Torsional levels of 2-nitropropane

Let φ be the O–N–C–H dihedral angle of 2-nitropropane (SMILES CC(C)[N+](=O)[O-]). In cm⁻¹, on 2π-periodic functions,

H = −F d²/dφ² + V, F = 0.706, V = 213 − 250 cos 2φ + 49 cos 4φ − 12 cos 6φ.

V was fitted to MP2/def2-TZVP energies along a relaxed scan (rms error 0.8 cm⁻¹), and F to the inverse reduced moment of inertia; the rounded numbers define H. Let E₀ < E₁ < … be the levels whose states are even in φ and have period π. Bound the ground level E₀ and the spacings above it, and find what they prove about the shape of 2-nitropropane. All claims are about this model, not about experiment.

Bounds, including derived ones, the tabulated min U and any figure marked "at least" or "at most", are rounded outwards (lower ones down, upper ones up). Percentages come from the printed numbers.

Between 0° and 90°, V peaks at 90° (524.0). The well at 0° has V = 0.000 and V″ = 648.000, so its harmonic quantum is √(2·0.706·648.000) = 30.249 and its harmonic ground level 15.125.

For any S(φ), Barta's inequality with exp S gives E₀ ≥ min U, where U = V − 0.706(S″ + S′²). A cosine series S makes U a polynomial in cos 2φ, whose minimum is checked by Sturm's theorem.

S = 5.16 cos 2φ gives U ≈ 175.405 − 235.428 cos 2φ + 86.595 cos 4φ − 12.000 cos 6φ, with the minimum 14.502 at 9°.

S = 5.9542 cos 2φ − 0.1896 cos 4φ gives a U with the minima 14.6729 at 0° and 14.6724 at 15°.

S = 7.39622 cos 2φ − 0.769325 cos 4φ + 0.099014 cos 6φ gives a U with the minima 14.71217 at 6° and 14.71219 at 20°.

cosines in S | best min U found | distance to the upper bound 14.714917, relative to the zero-point energy 14.7 | time
1 | 14.50 | 1.5% | 80 ms
2 | 14.672 | 0.29% | 100 ms
3 | 14.7121 | 0.019% | 300 ms
4 | 14.71471 | 0.0014% | 300 ms

Excited levels need another argument. Keep cos mφ for even m ≤ M. Within the omitted waves H ≥ 0.706m², and only the first 3 of them couple back, so a finite matrix bounds every level from below. That floor passes E₁ only from m ≈ √(71.09/0.706) = 10.0. The upper ends are Ritz values, and the results after this table use M = 30. Rows that would repeat the one above are left out.

M | E₀ | E₁ | time
6 | [−26, 18] | [23, 113] | 7 ms
12 | [14.678, 14.728] | [58, 72] | 6 ms
18 | [14.714910, 14.714925] | [71.0892, 71.0913] | 9 ms
24 | [14.714916, 14.714917] | [71.090322, 71.090323] | 10 ms

In this table Barta's bound with 4 cosines is passed at M = 18. The lowest harmonic level, 15.125, is too high by at least 0.40.

With E₁ in [71.090322, 71.090323], the spacing E₁ − E₀ is 56.375 to 56.376. The same truncation works in the other sectors, where the bounds are subtracted before rounding. Among sin mφ with even m, the lowest level is 28.737 to 28.738 above E₀. Among cos mφ with odd m, the lowest level is at most 2×10⁻¹⁰ above E₀. Among sin mφ with odd m, the lowest level is 28.737 to 28.738 above E₀. E₀ is about 509.3 below the lowest peak, at 90°.

Gaps and ratios use the printed bounds unless stated. Intermediate decimals and uncertified values are each rounded from full precision, but the harmonic levels use the printed ones.